Quantum free energy of a crystal with the body-centred cubic structure at T = 1/8

An infinite crystal has lattice vectors (−1, 1, 1), (1, −1, 1) and (1, 1, −1), with A of mass 1 at (0, 0, 0). Each pair along a unit vector n has energy ½κ(n·(u − u′))² in its displacements, with κ = 3 at distance √3 and κ = 2 at distance 2. With ħ and Boltzmann's constant 1, bound W, the excess of the quantum over the classical free energy per mode.

Bounds are rounded outwards (lower ones down, upper ones up), and the gaps between them come from the printed numbers.

W is the mean of g = T ln(sinh y/y), y = 4√x, over the eigenvalues x = ω² of D, the matrix of force constants. As a sum of T ln(1 + x/ν²) over Matsubara frequencies ν, g(x) has derivatives of alternating sign. Since (a − b)² ≤ 2a² + 2b² for each spring, x is at most twice the highest ω² of one atom with the rest clamped, so x ≤ 24.

Each site has eight springs of 3 and six springs of 2, so its own block of D has eigenvalues 12, 12, 12 and it adds to tr D² 3×12² + 8×9 + 6×4 = 528.

For k = 0, 1, …, the moments mₖ = ⟨xᵏ⟩ begin 1, 12, 176, 2928, 52776, 1000992, 19628256, 393782464. The means of (24 − x)xᵏ begin 12, 112, 1296, 17496, 265632, 4395552.

A Gauss, Radau or Lobatto rule replaces the spectrum by a few weighted nodes with the same moments up to order K, fixing none, one or both ends of x's range as nodes. The others are the roots of a polynomial that is orthogonal under the weight which vanishes at those ends. The rule integrates a Hermite interpolant of g, whose remainder has one sign, so rules with a node at 0 give lower bounds and the others upper bounds.
K = 1: Lobatto gives (1/2) g(0) + (1/2) g(24), so W ≥ 0.995.
   Gauss gives g(12), so W ≤ 1.317.
K = 2: Radau gives (2/11) g(0) + (9/11) g(44/3), so W ≥ 1.216.
   Radau gives (9/11) g(28/3) + (2/11) g(24) ≈ 0.923 + 0.362, so W ≤ 1.285.
K = 3: Lobatto gives (47/486) g(0) + 0.7788 g(81/7) + (65/522) g(24) ≈ 0 + 1.0030 + 0.2479, so W ≥ 1.250.
   Gauss, from the roots of 2x² − 51x + 260, gives 0.5657 g((51 − √521)/4) + 0.4343 g((51 + √521)/4) ≈ 0.535 + 0.741, so W ≤ 1.276.
K = 4: Radau, from the roots of 130x² − 3687x + 22356, gives (248/5589) g(0) + 0.62156 g(8.7840) + 0.33407 g(19.578) ≈ 0 + 0.6751 + 0.5901, so W ≥ 1.2652.
   Radau, from the roots of 94x² − 2025x + 8748, gives 0.43289 g(5.9800) + 0.497700 g(15.5626) + (248/3573) g(24) ≈ 0.36839 + 0.76695 + 0.13819, so W ≤ 1.2736.
K = 5: Lobatto, from the roots of 1458x² − 36854x + 198693, gives 0.03067 g(0) + 0.54099 g(7.7955) + 0.383151 g(17.4816) + 0.04519 g(24) ≈ 0 + 0.54518 + 0.63289 + 0.08997, so W ≥ 1.2680.
   Gauss, from the roots of 496x³ − 17922x² + 183591x − 501108, gives 0.23478 g(4.3642) + 0.51189 g(11.322) + 0.25333 g(20.447) ≈ 0.16259 + 0.65051 + 0.45913, so W ≤ 1.2723.
K = 6: Radau, from the roots of 41759x³ − 1703168x² + 20967096x − 75600498, gives 0.01961 g(0) + 0.38807 g(6.4532) + 0.385557 g(13.4065) + 0.206765 g(20.9260) ≈ 0 + 0.34681 + 0.54309 + 0.37988, so W ≥ 1.2697.
   Radau, from the roots of 36559x³ − 1180504x² + 10505664x − 23861454, gives 0.154569 g(3.49591) + 0.516628 g(9.86056) + 0.3011923 g(18.93390) + 0.02761 g(24) ≈ 0.092233 + 0.602963 + 0.521640 + 0.054970, so W ≤ 1.2719.

Gaps are relative to the last row's midpoint, W ≈ 1.27, and some odd K are skipped.
K | W ≥ | W ≤ | gap/W
6 | 1.2697 | 1.2719 | 0.17%
7 | 1.2704 | 1.2716 | 0.094%
8 | 1.27081 | 1.27144 | 0.050%
10 | 1.27110 | 1.27133 | 0.018%
12 | 1.271198 | 1.271283 | 0.0067%
These rules and 12 exact moments took 0.2 s. The Wigner–Kirkwood series begins 4 − 1408/45 + 499712/945 − 6004736/525 ≈ −10936, with growing terms. Over a range of T, K = 8 gives:
T | W ≥ | W ≤
1/2 | 0.742284 | 0.742286
1/4 | 1.03804 | 1.03816
1/8 | 1.27081 | 1.27144
1/16 | 1.4300 | 1.4314
1/32 | 1.5311 | 1.5330

The derivatives of √x alternate too, so the K = 12 rules put the zero-point energy per mode at 1.67689 ≤ ⟨ω⟩/2 ≤ 1.67765.